Critical couplings of the tail 1/r⁶ + 2/r⁸ + 5/r¹⁰ outside a hard core, from Birman–Schwinger traces

In the continuum in three dimensions, H = −∇² − g v(r) (ħ = 1, mass ½), with v(r) = 1/r⁶ + 2/r⁸ + 5/r¹⁰ outside a hard core at r = 1, where the wavefunction vanishes. Bound states with ℓ = 0 appear at couplings g₁ < g₂ < …. Bound the first two from the sums Tₙ = Σⱼ gⱼ⁻ⁿ, then repeat for ℓ = 1 and for ℓ = 2.

Bounds are rounded outwards (lower ones down, upper ones up). Percentages come from the printed numbers.

At zero energy the decaying radial function is f/r, with f″ = −g v f and f(∞) = 1. It fits the core when the Jost function D(g) = f(1) vanishes. In f = Σ(−g)ⁿfₙ, with f₀ = 1, the step from v fₙ to fₙ₊₁ turns r^(−p) into r^(2−p)/((p − 2)(p − 1)). With D = Σ(−g)ⁿdₙ:

v f₀ = 1/r⁶ + 2/r⁸ + 5/r¹⁰
f₁ = 1/(20r⁴) + 1/(21r⁶) + 5/(72r⁸)
d₁ = 1/20 + 1/21 + 5/72 = 421/2520 ≈ 0.1670635
v f₁ = 1/(20r¹⁰) + 31/(210r¹²) + 209/(504r¹⁴) + 95/(252r¹⁶) + 25/(72r¹⁸)
f₂ = 1/(1440r⁸) + 31/(23100r¹⁰) + 209/(78624r¹²) + 19/(10584r¹⁴) + 25/(19584r¹⁶)
d₂ = 1/1440 + 31/23100 + 209/78624 + 19/10584 + 25/19584 ≈ 0.007766372
d₃ ≈ 0.0001669313, d₄ ≈ 2.060429×10⁻⁶, d₅ ≈ 1.648461×10⁻⁸, d₆ ≈ 9.237894×10⁻¹¹

Decimals are shown rounded, and later steps use unrounded values. D is the determinant Π(1 − g/gⱼ) of a positive kernel, so T₁ = d₁, T₂ = d₁T₁ − 2d₂, and so on by Newton's identities:

T₂ = 177241/6350400 − 26643527/1715313600 = 3412163/275675400 ≈ 0.01237747
T₃ ≈ 0.00206782276 − 0.00129747723 + 0.00050079394 ≈ 0.001271139
T₄ ≈ 0.0002123610 − 0.00009612801 + 0.00002788813 − 8.241715×10⁻⁶ ≈ 0.0001358794
T₅ ≈ 0.00001463273, T₆ ≈ 1.578195×10⁻⁶

Positivity means Tₙ^(−1/n) < g₁ < Tₙ₋₁/Tₙ. By Bonferroni's inequalities, the first zero of D cut off at order n is a lower bound for odd n and an upper one for even n. A validated node count gives 9.2679094 < g₁ < 9.2679095, and brackets give each printed bound's relative error, from the middle of that interval.

n | Tₙ^(−1/n) | Tₙ₋₁/Tₙ | zero at order n
1 | 5.98 (35%) | none | 5.98 (35%)
2 | 8.98 (3.1%) | 13.50 (46%) | none
3 | 9.231 (0.40%) | 9.74 (5.1%) | 9.05 (2.4%)
4 | 9.2621 (0.063%) | 9.355 (0.94%) | 9.286 (0.20%)
5 | 9.2669 (0.011%) | 9.286 (0.20%) | 9.26697 (0.010%)
6 | 9.26772 (0.0020%) | 9.2719 (0.043%) | 9.267946 (0.00039%)

Four traces also define a 2×2 Ritz problem, (T₁ − gT₂)(T₃ − gT₄) = (T₂ − gT₃)², or g² − 105.4852g + 895.7129 = 0. Its roots G₁ ≈ 9.3137 and G₂ ≈ 96.171 give g₁ ≤ 9.314, 1.9 times closer than T₃/T₄, and g₂ ≤ 96.2. Taking G₂⁻⁴ ≈ 1.17×10⁻⁸ out of T₄ raises that trace's bound from 9.26214 to g₁ ≥ 9.26234, which removes 3.5% of its error. Taking G₁⁻² ≈ 0.011528 out of T₂ gives g₂ ≥ 34.3, which is 18% below the node count's g₂ ≈ 41.865.

For ℓ = 1, the divisor is (p − 2)(p + 1):
v f₀ = 1/r⁶ + 2/r⁸ + 5/r¹⁰
f₁ = 1/(28r⁴) + 1/(27r⁶) + 5/(88r⁸)
d₁ = 1/28 + 1/27 + 5/88 = 2155/16632 ≈ 0.1295695
v f₁ = 1/(28r¹⁰) + 41/(378r¹²) + 5147/(16632r¹⁴) + 355/(1188r¹⁶) + 25/(88r¹⁸)
f₂ = 1/(2464r⁸) + 41/(49140r¹⁰) + 5147/(2993760r¹²) + 355/(282744r¹⁴) + 25/(26752r¹⁶)
d₂ = 1/2464 + 41/49140 + 5147/2993760 + 355/282744 + 25/26752 ≈ 0.005149500
d₃ ≈ 0.00009864586, d₄ ≈ 1.110976×10⁻⁶
T₂ = 4644025/276623424 − 23539391/2285599680 ≈ 0.006489257
T₃ ≈ 0.0008408098 − 0.0006672182 + 0.0002959376 ≈ 0.0004695292
T₄ ≈ 0.00006083666 − 0.00003341643 + 0.00001278150 − 4.443905×10⁻⁶ ≈ 0.00003575783
Then g² − 136.9320g + 1616.550 = 0, so 12.932 ≤ g₁ ≤ 13.05 and, from T₂, 40.2 ≤ g₂ ≤ 123.9.

For ℓ = 2, the divisor is (p − 2)(p + 3):
v f₀ = 1/r⁶ + 2/r⁸ + 5/r¹⁰
f₁ = 1/(36r⁴) + 1/(33r⁶) + 5/(104r⁸)
d₁ = 1/36 + 1/33 + 5/104 = 1093/10296 ≈ 0.1061577
v f₁ = 1/(36r¹⁰) + 17/(198r¹²) + 2549/(10296r¹⁴) + 425/(1716r¹⁶) + 25/(104r¹⁸)
f₂ = 1/(3744r⁸) + 17/(29700r¹⁰) + 2549/(2100384r¹²) + 425/(456456r¹⁴) + 25/(34944r¹⁶)
d₂ = 1/3744 + 17/29700 + 2549/2100384 + 425/456456 + 25/34944 ≈ 0.003699589
d₃ ≈ 0.00006416455, d₄ ≈ 6.667283×10⁻⁷
T₂ = 1194649/106007616 − 103348417/13967553600 ≈ 0.003870286
T₃ ≈ 0.0004108608 − 0.0003927400 + 0.0001924936 ≈ 0.0002106144
T₄ ≈ 0.00002235835 − 0.00001431847 + 6.811563×10⁻⁶ − 2.666913×10⁻⁶ ≈ 0.00001218453
Then g² − 170.8869g + 2636.208 = 0, so 16.926 ≤ g₁ ≤ 17.15 and, from T₂, 46.1 ≤ g₂ ≤ 153.8.

In these two cases node counts give g₁ ≈ 12.946 and 16.956, and g₂ ≈ 50.474 and 59.186, so g₂/g₁ goes from 4.52 to 3.90 and 3.49. Bargmann's 1/T₁ now falls short of g₁ by 40% and 44%, and T₂^(−1/2) by 4.1% and 5.2%. Since 17.15 < 34.3, the first ℓ = 2 level binds before the second ℓ = 0 level.